Anticommutation bounds for the Kitaev–Ising model on a 14-site fragment of the honeycomb lattice

With Pauli matrices X, Y, Z on 14 sites, H is the sum of
−ZᵢZⱼ + 3XᵢXⱼ on i–j = 2–5, 3–6, 8–9, 10–13, 12–14
−ZᵢZⱼ + 3YᵢYⱼ on i–j = 2–3, 5–8, 6–9, 7–10, 12–13
2ZᵢZⱼ on i–j = 1–3, 4–5, 6–7, 9–12, 10–11
Bound its lowest eigenvalue E₀.

Bounds, including those on the stars' eigenvalues, are rounded outwards (lower ones down, upper ones up). Percentages come from the printed bounds.

The 25 terms alone give E₀ ≥ −10×1 − 10×3 − 5×2 = −50. If strings P anticommute in pairs, (Σ cP)² = Σ c². Split H into such groups, and add up their minima:
  3X₂X₅ + 3Y₅Y₈ + 2Z₄Z₅ ≥ −√22
  3X₃X₆ + 3Y₆Y₉ + 2Z₆Z₇ ≥ −√22
  3X₈X₉ − Z₆Z₉ ≥ −√10
  3X₁₀X₁₃ + 3Y₇Y₁₀ + 2Z₁₀Z₁₁ ≥ −√22
  3X₁₂X₁₄ + 3Y₁₂Y₁₃ + 2Z₉Z₁₂ ≥ −√22
  3Y₂Y₃ + 2Z₁Z₃ ≥ −√13
  the 9 terms left, one by one, ≥ −9
So E₀ ≥ −9×1 − 4×√22 − √10 − √13 ≥ −34.530.

Halving some terms between two groups does better:
  −Z₂Z₅ + 1.5Y₅Y₈ ≥ −√3.25
  1.5X₂X₅ − Z₂Z₃ ≥ −√3.25
  1.5X₂X₅ + 1.5Y₅Y₈ + 2Z₄Z₅ ≥ −√8.5
  −Z₃Z₆ + 1.5Y₂Y₃ ≥ −√3.25
  1.5X₃X₆ + 1.5Y₂Y₃ + 2Z₁Z₃ ≥ −√8.5
  1.5X₃X₆ + 1.5Y₆Y₉ + 2Z₆Z₇ ≥ −√8.5
  −Z₈Z₉ + 1.5Y₆Y₉ ≥ −√3.25
  1.5X₈X₉ − Z₅Z₈ ≥ −√3.25
  1.5X₈X₉ − Z₆Z₉ ≥ −√3.25
  −Z₁₀Z₁₃ + 1.5Y₇Y₁₀ ≥ −√3.25
  1.5X₁₀X₁₃ − Z₇Z₁₀ ≥ −√3.25
  1.5X₁₀X₁₃ + 1.5Y₇Y₁₀ + 2Z₁₀Z₁₁ ≥ −√8.5
  −Z₁₂Z₁₄ + 1.5Y₁₂Y₁₃ ≥ −√3.25
  1.5X₁₂X₁₄ − Z₁₂Z₁₃ ≥ −√3.25
  1.5X₁₂X₁₄ + 1.5Y₁₂Y₁₃ + 2Z₉Z₁₂ ≥ −√8.5
So E₀ ≥ −10×√3.25 − 5×√8.5 ≥ −32.606.

Or split H into stars, each with half of each of one site's bonds. Their lowest eigenvalues are at least −1 for {1,4,11}, −2.68 for {2,8,13}, −3.099 for {3,5,6,9,10,12}, −2.303 for {7} and −2 for {14}, so E₀ ≥ −33.937.

From above, take a stabilizer state with Z₂Z₅ = Z₃Z₆ = Z₈Z₉ = Z₁₀Z₁₃ = Z₁₂Z₁₄ = Z₇Z₁₀ = +1 and X₂X₅ = X₈X₉ = X₁₂X₁₄ = Z₁Z₃ = Z₆Z₇ = Z₁₀Z₁₁ = −1. The other 13 terms average 0, as each anticommutes with one of these (X₃X₆ with Z₁Z₃, X₁₀X₁₃ with Z₇Z₁₀, Z₂Z₃ with X₂X₅, Y₂Y₃ with Z₂Z₅, Z₅Z₈ with X₂X₅, Y₅Y₈ with Z₂Z₅, Z₆Z₉ with X₈X₉, Y₆Y₉ with Z₃Z₆, …). So E₀ ≤ −3×3 − 3×2 − 6×1 = −21.

A Lanczos vector on 16,384 states certifies E₀ ≤ −28.92640. Relative to that upper bound, the groups are 13% off, the stars 17% and the stabilizer state 27%. A moment bound minimizes ⟨H⟩ requiring only ⟨O†O⟩ ≥ 0, for O in the span of 1 and:
  the 42 single Paulis (141 moments after symmetry): no gain over −50
  the 25 terms, knowing only which anticommute (Lovász): E₀ ≥ −31.446, 8.7% off
  the terms, with their true products (285 moments): E₀ ≥ −31.446, 8.7% off
  + all strings on a site or bond (944 moments, 0.5 s): E₀ ≥ −29.444, 1.8% off
  + products of touching terms (2136 moments, 3 s): E₀ ≥ −29.112, 0.64% off

Uncertified means of each type of term:
term | Lovász | last relaxation | a ground state
ZZ on 2–5, 3–6, 8–9, … | 0.797 | 0.756 | 0.778
XX | −0.605 | −0.548 | −0.535
ZZ on 2–3, 5–8, 6–9, … | 0.761 | 0.683 | 0.695
YY | −0.604 | −0.486 | −0.462
ZZ on 1–3, 4–5, 6–7, … | −0.552 | −0.640 | −0.660